Li₃H⁹⁺ as a trapezoid, lowest π state: a lower bound from the local energy of a combination of Slater functions

An electron moves around these fixed nuclei, with positions (x, y, z) in bohr:
  1: charge 1 at (−1.61, 1.84, 0)
  2: charge 3 at (−1.61, −0.96, 0)
  3: charge 3 at (0.83, 3.24, 0)
  4: charge 3 at (0.83, −2.36, 0)
E is the lowest level that is odd in z. In atomic units, without the constant repulsion between the nuclei, H = −∇²/2 + V, where V is the sum over the nuclei of −(charge)/(distance from the nucleus). The lowest such state is χ = z times a positive function, as it has no nodes beyond those that its symmetry forces. Since ∇²χ = 0, ∇²(χf) = χΔf, where Δf = ∇²f + 2∇χ·∇f/χ.
A variational calculation with many Gaussians gives E ≈ −3.1578 (computed). The task is to prove a lower bound without a basis set.

Terms that are alike share a coefficient, and are written as sums:
  Σ is over all the nuclei
  Σ_B is over nucleus 2
  Σ_M is over the pair (2, 4), 2.8 apart
  Σ_N is over the pair (3, 4), 5.6 apart
Inside a sum, a is the electron's distance from the first nucleus and b from the second. So |∇a| = 1 and Δa = 4/a, and c = ∇a·∇b is the cosine of the angle between the directions to the two nuclei. Also r² = x² + y² + z².

For a positive function P, which may have cusps but no kink across a surface, the local energy of φ = χP is
  W = Hφ/φ = V − ΔP/(2P).
For any state ψ of this symmetry, integration by parts gives ⟨ψ|H − W|ψ⟩ = ∫|∇ψ − ψ∇φ/φ|²/2 ≥ 0, so E ≥ inf W (Barta's inequality). If P is a linear combination of fixed functions, W ≥ a given bound is one linear constraint on the coefficients for each point, so the best bound comes from linear programs, and needs no integrals. Only a few constraints are active. Adding a multiple of f to P changes W at the rate ((V − W)f − Δf/2)/P. The sum of these rates, weighted by the active constraints' Lagrange multipliers, is the rate at which the best bound starts to change, so it gives the coefficient's sign. The exception is an f that outgrows P far away, as a negative coefficient would then make P negative. Limits are for ε → 0⁺. Where W diverges, the constraint is that its leading coefficient is not negative, and the rates are those of that coefficient. The rates use the printed coefficients. Multipliers and optimized values are only computed. The multipliers add up to 1, apart from those where W diverges, and negligible ones are left out. “Proved” means that P > 0 and W ≥ the bound were verified for all configurations by interval arithmetic on boxes, with 1/r as a coordinate far away, and with each pole bounded through its coefficient. Proved bounds are rounded down, and the gaps and their percentages come from the bounds and E as printed.

Far away, W tends to −k²/2 if P falls off as exp(−kr), so the bound can only approach E if k ≤ √(−2E) ≈ 2.51. Start with equal orbitals on all the nuclei, P = Σ(exp(−2.2a)). At a nucleus, W has a pole with coefficient 4.4/P minus the charge. For one nucleus of each kind:
  nucleus 1: P ≈ 1.004, coefficient 3.382
  nucleus 2: P ≈ 1.004, coefficient 1.382
  nucleus 3: P ≈ 1.002, coefficient 1.391
  nucleus 4: P ≈ 1.002, coefficient 1.391
No pole is negative, and E ≥ −4.48 is proved, which leaves a gap of 1.3 to the computed E. W is lowest at (0.4, 0.2, 0), 2.3 from nucleus 2, which is constraint (1).

Each new term comes from a scan of simple ones, with exponents and constants sized from the variational calculation. Every candidate in turn is added, with all the coefficients roughly optimized, and is set aside if that fails or makes them very large. One of the rest is picked by how close its bound comes to the computed E, with a penalty for a long formula. The other candidates shown are sampled afterwards, favouring those that gain, but leaving out any that beat it or nearly tie. Pairs of the candidates shown are tried too, though some may be skipped. A pair is kept only if it looks clearly better than those tried that include the term picked and have no tiny coefficient. These tries are reported only when they are adopted.

Round 1. About 150 candidates are tried for a term βf, including these:
  f = Σ_M(ab exp(−1.1a − 1.1b)), Δf = Σ_M((4a/b + 4b/a − 2.2a(3 + c) − 2.2b(3 + c) + 2c + 2.42ab(1 + c)) exp(−1.1a − 1.1b)). It outgrows P far away, so β ≥ 0.
  f = y exp(−2.2√(5 + r²))/(5 + r²), Δf = (−15.4y/((5 + r²)√(5 + r²)) − 14y/(5 + r²)² + 4.84r²y/(5 + r²)² + 11r²y/((5 + r²)²√(5 + r²)) + 8r²y/(5 + r²)³) exp(−2.2√(5 + r²)).
  f = Σ_B(exp(−2.2a)), Δf = Σ_B((4.84 − 8.8/a) exp(−2.2a)).
  f = Σ_N(exp(−2.2b)/(1 + a)), Δf = Σ_N((−8.8/(b(1 + a)) + 4.84/(1 + a) − 4/(a(1 + a)²) + 4.4c/(1 + a)² + 2/(1 + a)³) exp(−2.2b)).
With all the coefficients optimized again:
  f | rate at (1) | best β | bound
  Σ_M(ab exp(−1.1a − 1.1b)) | 2.5 | 1.2 | −4.02
  y exp(−2.2√(5 + r²))/(5 + r²) | 0.095 | no gain (meaning under about 1% of what is left to gain)
  Σ_B(exp(−2.2a)) | 0.059 | no gain
  Σ_N(exp(−2.2b)/(1 + a)) | 0.032 | 3.5 | −4.43
Keep Σ_M(ab exp(−1.1a − 1.1b)), so that P = Σ(exp(−2.2a)) + β Σ_M(ab exp(−1.1a − 1.1b)).
With β = 1, E ≥ −4.04 is proved, which leaves a gap of 0.88.
At the optimum, the active constraints are:
  (1) (0.4, 1.3, 0), 2.0 from nucleus 3: multiplier 0.68
  (2) (−0.7, −1.3, 0), 0.97 from nucleus 2: multiplier 0.32
One more step was tried here, but is left out, as it gained little or was not proved.

Round 2. So far k = 2.2. Try other values in P = Σ(exp(−ka)) + β Σ_M(ab exp(−0.5ka − 0.5kb)), optimizing the coefficients for each:
  k = 1.8: −4.18
  k = 2: −4.11
  k = 2.1: −4.07
  k = 2.2: −4.02
  k = 2.3: −4.11
  k = 2.5: −4.35
So k stays at 2.2.
The search went further, but those steps are left out, as each gained little or was not proved.

In all, P = Σ(exp(−2.2a)) + Σ_M(ab exp(−1.1a − 1.1b))
gives E ≥ −4.04. The gap is 28% of the binding energy, −E.